Where Temple's bound loses for ¹A′, ³A′ and ³A″ in LiHeH⁴⁺ (isosceles triangle with apex angle 30°, R = 1.25 bohr)

Two electrons move in the continuum around fixed nuclei: He and H are each a distance R from Li, at an angle of 30°, where R = 1.25. In atomic units Ĥ = h₁ + h₂ + 1/r₁₂, with h = −∇²/2 − 2/r_He − 3/r_Li − 1/r_H. Energies omit the nuclear repulsion, 2/0.647 + 3/1.25 + 6/1.25 ≈ 10.291. The point group is Cs, with He at (0.66, 0, 0), Li at (−0.57, −0.20, 0) and H at (0.40, 0.59, 0). In each of the sectors ¹A′ (totally symmetric), ³A′ and ³A″ (transforming like z), the levels are E₀ ≤ E₁ ≤ …, with each multiplet counted once. How is a trial function's residual spread over kinetic energy, and what does weighting it gain?

Bounds are rounded outwards (lower ones and ρ down, upper ones up), and gaps and percentages come from the printed numbers. Gaps, w and w·m are rounded up, and shares of ‖r‖² down.

Certified lower bounds on the levels of h include −7.102 (1a′), −5.439 (2a′), −3.393 (3a′), −3.184 (1a″), −2.609 (4a′), −2.029 (2a″) and −1.787 (3a″). Their sums bound the levels of Ĥ, as the repulsion is positive. Bazley's projection, 1/r₁₂ ≥ (Q r₁₂ Q)⁻¹ with Q spanned by the pairs of 36 orbitals, restores part of it:

sector | some low configurations without repulsion | Bazley's E₀ ≥ | Bazley's E₁ ≥
¹A′ | (1a′)² −14.204, 1a′ 2a′ −12.541, (2a′)² −10.878 | −12.833 | −11.276
³A′ | 1a′ 2a′ −12.541, 1a′ 3a′ −10.495, 1a′ 4a′ −9.711 | −11.748 | −9.741
³A″ | 1a′ 1a″ −10.286, 1a′ 2a″ −9.131, 1a′ 3a″ −8.889 | −9.537 | −8.559

For a normalized ψ of K symmetrized correlated Gaussians, λ = ⟨Ĥ⟩ is an upper bound and r = (Ĥ − λ)ψ is the residual. If λ < ρ ≤ E₁, then (Ĥ − E₀)(Ĥ − ρ) ≥ 0, which gives Temple's E₀ ≥ λ − ‖r‖²/(ρ − λ). Even with half its kinetic energy, h is certified to stay above −12.2. So with T the electrons' kinetic energy and any s > 0, Ĥ + c ≥ (T + s)/2 for c = 24.4 + s/2. Dividing the product by Ĥ + c discounts the residual's short wavelengths, and gives the weighted bound E₀ ≥ λ − μ(ρ + c)/(ρ − λ) for a certified μ ≥ 2⟨r|(T + s)⁻¹|r⟩. Both norms are rounded up far enough to cover the rounding of λ.

Both norms come from m(t) = ⟨r|exp(−tT)|r⟩, in which kinetic energies above about 1/t are damped: ‖r‖² = m(0), and μ must be at least 2∫exp(−st)m(t)dt over t > 0. That integrand is convex, so trapezoids overestimate it, and any μ ≥ Σ w·m will do. The weight w is exp(−st) times the lengths of the intervals beside t, with 2/s for the unbounded one. Each sector's first table has m for several bases, and that sum for the largest, all rounded up. Its second compares some smaller bases' gaps with their error, estimated by the height δ of their λ above the best one.

¹A′ has ρ = −11.276, s = 5 and c = 26.9:

t | m, K = 16 | m, K = 64 | m, K = 256 | w | w·m
0 | 11.7 | 2.13 | 0.401 | 5.00×10⁻⁶ | 2.01×10⁻⁶
5×10⁻⁶ | not computed | not computed | 0.0202 | 2.00×10⁻⁵ | 4.04×10⁻⁷
2×10⁻⁵ | not computed | 0.384 | 0.00793 | 9.50×10⁻⁵ | 7.54×10⁻⁷
0.0001 | 5.27 | 0.163 | 0.00239 | 0.000480 | 1.15×10⁻⁶
0.0005 | 2.18 | 0.0586 | 0.000760 | 0.00190 | 1.45×10⁻⁶
0.002 | 0.843 | 0.0200 | 0.000274 | 0.00941 | 2.58×10⁻⁶
0.01 | 0.235 | 0.00527 | 7.19×10⁻⁵ | 0.0457 | 3.29×10⁻⁶
0.05 | 0.0412 | 0.000966 | 1.09×10⁻⁵ | 0.148 | 1.62×10⁻⁶
0.2 | 0.00588 | 0.000119 | 1.17×10⁻⁶ | 0.203 | 2.38×10⁻⁷

The sum is at most 1.35×10⁻⁵. With μ = 1.36×10⁻⁵ and λ = −12.744724 the gap is 1.36×10⁻⁵·15.624/1.468724 ≤ 0.000145, against Temple's 0.401/1.468724 ≤ 0.274. So E₀ ∈ [−12.744869, −12.744724].

K | λ | δ | ‖r‖² | μ | Temple gap/δ | weighted gap/δ
4 | −12.540 | 0.205 | 26.4 | 0.358 | 102 | 22
8 | −12.686 | 0.0587 | 16.5 | 0.114 | 199 | 22
16 | −12.729 | 0.0157 | 11.7 | 0.0339 | 513 | 23
32 | −12.7417 | 0.00302 | 6.14 | 0.00711 | 1387 | 25
64 | −12.74437 | 0.000354 | 2.13 | 0.000866 | 4098 | 26

³A′ has ρ = −9.741, s = 5 and c = 26.9:

t | m, K = 16 | m, K = 64 | m, K = 256 | w | w·m
0 | 8.70 | 2.37 | 0.404 | 1.00×10⁻⁶ | 4.04×10⁻⁷
1×10⁻⁶ | not computed | not computed | 0.0374 | 5.00×10⁻⁶ | 1.87×10⁻⁷
5×10⁻⁶ | not computed | not computed | 0.0120 | 1.90×10⁻⁵ | 2.28×10⁻⁷
2×10⁻⁵ | not computed | 0.406 | 0.00487 | 9.50×10⁻⁵ | 4.63×10⁻⁷
0.0001 | 3.10 | 0.132 | 0.00181 | 0.000480 | 8.69×10⁻⁷
0.0005 | 1.31 | 0.0396 | 0.000622 | 0.00190 | 1.19×10⁻⁶
0.002 | 0.573 | 0.0133 | 0.000245 | 0.00941 | 2.31×10⁻⁶
0.01 | 0.165 | 0.00356 | 6.65×10⁻⁵ | 0.0457 | 3.04×10⁻⁶
0.05 | 0.0300 | 0.000679 | 1.07×10⁻⁵ | 0.148 | 1.59×10⁻⁶
0.2 | 0.00379 | 8.71×10⁻⁵ | 1.18×10⁻⁶ | 0.203 | 2.40×10⁻⁷

The sum is at most 1.06×10⁻⁵. With μ = 1.06×10⁻⁵ and λ = −11.7246772 the gap is 1.06×10⁻⁵·17.159/1.9836772 ≤ 0.0000917, against Temple's 0.404/1.9836772 ≤ 0.204. So E₀ ∈ [−11.7247689, −11.7246772].

K | λ | δ | ‖r‖² | μ | Temple gap/δ | weighted gap/δ
4 | −11.588 | 0.137 | 23.2 | 0.231 | 92 | 16
8 | −11.674 | 0.0507 | 14.8 | 0.0796 | 151 | 14
16 | −11.713 | 0.0117 | 8.70 | 0.0230 | 377 | 17
32 | −11.7226 | 0.00208 | 5.11 | 0.00486 | 1240 | 20
64 | −11.72442 | 0.000257 | 2.37 | 0.000632 | 4649 | 21

³A″ has ρ = −8.559, s = 5 and c = 26.9:

t | m, K = 16 | m, K = 64 | m, K = 256 | w | w·m
0 | 6.64 | 1.85 | 0.363 | 5.00×10⁻⁶ | 1.82×10⁻⁶
5×10⁻⁶ | not computed | not computed | 0.0215 | 2.00×10⁻⁵ | 4.30×10⁻⁷
2×10⁻⁵ | not computed | 0.369 | 0.00948 | 9.50×10⁻⁵ | 9.01×10⁻⁷
0.0001 | 2.66 | 0.114 | 0.00403 | 0.000480 | 1.94×10⁻⁶
0.0005 | 0.954 | 0.0391 | 0.00163 | 0.00190 | 3.10×10⁻⁶
0.002 | 0.389 | 0.0168 | 0.000745 | 0.00941 | 7.02×10⁻⁶
0.01 | 0.131 | 0.00504 | 0.000261 | 0.0457 | 1.20×10⁻⁵
0.05 | 0.0293 | 0.000902 | 5.12×10⁻⁵ | 0.148 | 7.58×10⁻⁶
0.2 | 0.00471 | 0.000137 | 5.87×10⁻⁶ | 0.203 | 1.20×10⁻⁶

The sum is at most 3.60×10⁻⁵. With μ = 3.60×10⁻⁵ and λ = −9.516050 the gap is 3.60×10⁻⁵·18.341/0.957050 ≤ 0.000690, against Temple's 0.363/0.957050 ≤ 0.380. So E₀ ∈ [−9.516740, −9.516050].

K | λ | δ | ‖r‖² | μ | Temple gap/δ | weighted gap/δ
2 | −9.214 | 0.302 | 21.3 | 0.397 | 108 | 37
4 | −9.408 | 0.108 | 14.7 | 0.144 | 160 | 29
8 | −9.479 | 0.0371 | 8.85 | 0.0510 | 259 | 27
16 | −9.506 | 0.0101 | 6.64 | 0.0188 | 694 | 36
32 | −9.5144 | 0.00165 | 3.30 | 0.00350 | 2093 | 41

At most 2.72 m(t) of ‖r‖² can lie at kinetic energies T < 1/t, so the rest lies higher. That share is shown for the largest basis, using a lower bound on its ‖r‖². The table also gives the factors by which the error and the two norms fall as K grows, and the enclosure's width relative to the ionization energy (the ion's ground energy, from a separate trial function, less this level's upper bound: −7.096 + 12.744 = 5.648 for ¹A′, −7.096 + 11.724 = 4.628 for ³A′, −7.096 + 9.516 = 2.420 for ³A″).

sector | share of ‖r‖² | K | δ falls by | μ by | ‖r‖² by | width | seconds for the largest basis
¹A′ | 1 − 2.72·0.0202/0.400 ≥ 86% at T > 200000 | 16 → 64 | 44 | 39 | 5.5 | 0.0026% | 52
³A′ | 1 − 2.72·0.0374/0.403 ≥ 74% at T > 1000000 | 16 → 64 | 46 | 36 | 3.7 | 0.0020% | 56
³A″ | 1 − 2.72·0.0215/0.361 ≥ 83% at T > 200000 | 8 → 32 | 22 | 15 | 2.7 | 0.029% | 89